The vertical singlet–triplet gap of PO₂⁻, by partitioning

PO₂⁻ lies in the yz plane, with z pointing from P along the bisector of its two equal bonds. It has P–O = 1.53 Å and ∠OPO = 118°. Ĥ is the Coulomb Hamiltonian of 14 electrons (18 more are frozen) in 10 orbitals: 6a₁² 4b₂² 7a₁² 2b₁² 5b₂² 1a₂² 8a₁² of Hartree–Fock (RHF) in aug-cc-pVDZ, and the 3 virtual combinations closest to the STO-3G space. Its rounded integrals define a finite-basis problem, not the continuum one. Energies are in mEh, with totals counted from E(RHF) = −490.545 Eh. The Fock levels are 6a₁ −496 (63% on O), 4b₂ −362 (84% on O), 7a₁ −340 (70% on O), 2b₁ −315 (67% on O), 5b₂ −238 (99% on O), 1a₂ −227 (100% on O), 8a₁ −161 (52% on O), 3b₁ 395 (68% on P), 9a₁ 708 (62% on P) and 6b₂ 787 (68% on P). Percentages are uncertified weights of orbitals on sets of like atoms and, below, of vectors in excitations i → a of the RHF determinant (only the largest are listed). The active orbitals are then relaxed to minimize the mean energy of the two states below (CASSCF), and keep their names.

Bound G = E(triplet) − E(singlet) between the lowest states of each spin in these orbitals (labels in C₂v), from growing sets of perturbatively selected configurations. Bounds are rounded outwards. Widths are taken from the printed bounds; other table entries, intermediate steps and diagnostics use unrounded values.

As an exception, the bounds on G come from the printed bounds on the two energies. The Ritz bound U is rounded up.

Each set starts from the heaviest configuration in its spin's lowest state, as found by an untimed diagonalization. The kept configurations give a Ritz bound U, with residual r. Replacing Ĥ's block among the others by anything smaller gives a lower bound, as a small Schur complement. Two choices are a flat floor q, and a scaled diagonal U + κ(D − U), with D each configuration's mean energy. The best q and κ are found from that whole block, and proved by Cholesky factorizations. For small r, the scaled bound is usually about U − e₂/κ, where e₂ = Σr²/(D − U) is the second-order correction.

The singlet (1294 ¹A₁ states) starts from RHF's occupations. Its largest second-order terms are 17.2 (5b₂ 1a₂ → 3b₁ 9a₁), 12.8 (1a₂ 8a₁ → 3b₁ 6b₂) and 9.25 (5b₂ 8a₁ → 9a₁ 6b₂). With a residual norm of 361.55 and q = 221, the flat bound is 116.58 − √(104.42² + 361.55²) ≈ −259.8.
kept | ms | U | ‖r‖ | q | flat bound | e₂ | κ | scaled bound | state that limits κ
1 | 1200 | 12.2 | 362 | 221 | −259.8 | 126 | 0.40 | −193.8 | 53% 2b₁ → 3b₁
6 | 950 | −15.4 | 303 | 231 | −223.7 | 81.3 | 0.48 | −148.6 | 63% 8a₁² → 3b₁²
25 | 1000 | −57.7 | 210 | 352 | −183.7 | 29.3 | 0.55 | −114.5 | 41% 5b₂² → 3b₁²
87 | 870 | −79.5 | 112 | 386 | −135.4 | 6.33 | 0.57 | −92.6 | 42% 5b₂² → 3b₁²
240 | 1600 | −83.8 | 60.8 | 619 | −90.3 | 1.53 | 0.71 | −86.1 | 6.4% 7a₁² 1a₂² → 3b₁² 6b₂²
583 | 3200 | −85.12 | 20.3 | 630 | −86.42 | 0.144 | 0.75 | −85.33 | 23% 4b₂ 5b₂ → 3b₁²
With 240 kept, the scaled bound is 0.84 under the uncertified −85.257, and the flat one 5.0.

The triplet (1748 ³B₁ states) starts from 8a₁ → 3b₁. Its largest second-order terms are 13.0 (4b₂ 5b₂ → 3b₁ 9a₁), 9.70 (4b₂ 8a₁ → 3b₁ 6b₂) and 8.40 (5b₂ 1a₂ 8a₁ → 3b₁² 9a₁). With a residual norm of 338.05 and q = 191, the flat bound is 153.72 − √(37.28² + 338.05²) ≈ −186.4.
kept | ms | U | ‖r‖ | q | flat bound | e₂ | κ | scaled bound | state that limits κ
1 | 3900 | 116.5 | 338 | 191 | −186.4 | 113 | 0.26 | −110.6 | 80% 7a₁ → 3b₁
7 | 3400 | 98.1 | 302 | 195 | −172.9 | 80.8 | 0.31 | −80.5 | 77% 7a₁ → 3b₁
30 | 3700 | 71.5 | 236 | 225 | −155.5 | 42.5 | 0.44 | −19.0 | 73% 7a₁ → 3b₁
107 | 3200 | 42.6 | 147 | 380 | −77.1 | 12.4 | 0.61 | 16.8 | 36% 2b₁ → 9a₁
310 | 2800 | 33.7 | 67.1 | 452 | 11.2 | 1.89 | 0.71 | 30.7 | 23% 1a₂ 8a₁ → 9a₁ 6b₂
789 | 5800 | 32.07 | 17.8 | 816 | 31.57 | 0.120 | 0.72 | 31.88 | 5.9% 7a₁ 1a₂² → 3b₁ 6b₂²
With 310 kept, the scaled bound is 1.2 under the uncertified 31.950, and the flat one 21. Ignoring the signs outside the kept 310, as Gershgorin's discs do, would cut κ from 0.71 to −0.59.

Factorizations show that no other symmetry of either spin in this space falls below its bound. Row by row, with the better lower bound, G lies in [−122.8, 310.3], [−65.1, 246.7], [38.7, 186.0], [96.3, 135.2], [114.5, 119.8] and [117.00, 117.40]. The last is [3.183, 3.195] eV, with a width of 0.34% of the uncertified |G| = 117.2 mEh. In this space the singlet is lower, as row 3 is the first to show.

Varying ∠OPO, with new orbitals and about 45% kept:
∠OPO | singlet | energy | triplet | energy | G
90° | ¹A₁, 88% RHF's occupations | [−29.05, −28.79] | ³A₂, 91% 5b₂ → 3b₁ | [65.32, 65.50] | [94.11, 94.55]
110° | ¹A₁, 91% RHF's occupations | [−80.51, −80.30] | ³B₁, 93% 8a₁ → 3b₁ | [41.36, 41.56] | [121.66, 122.07]
118° | ¹A₁, 91% RHF's occupations | [−85.33, −85.12] | ³B₁, 93% 8a₁ → 3b₁ | [31.88, 32.07] | [117.00, 117.40]
130° | ¹A₁, 91% RHF's occupations | [−80.27, −80.02] | ³B₁, 93% 8a₁ → 3b₁ | [27.06, 27.26] | [107.08, 107.53]
150° | ¹A₁, 89% RHF's occupations | [−47.41, −47.13] | ³B₁, 92% 8a₁ → 3b₁ | [37.82, 38.02] | [84.95, 85.43]

So G is higher at 110° than at any other value shown.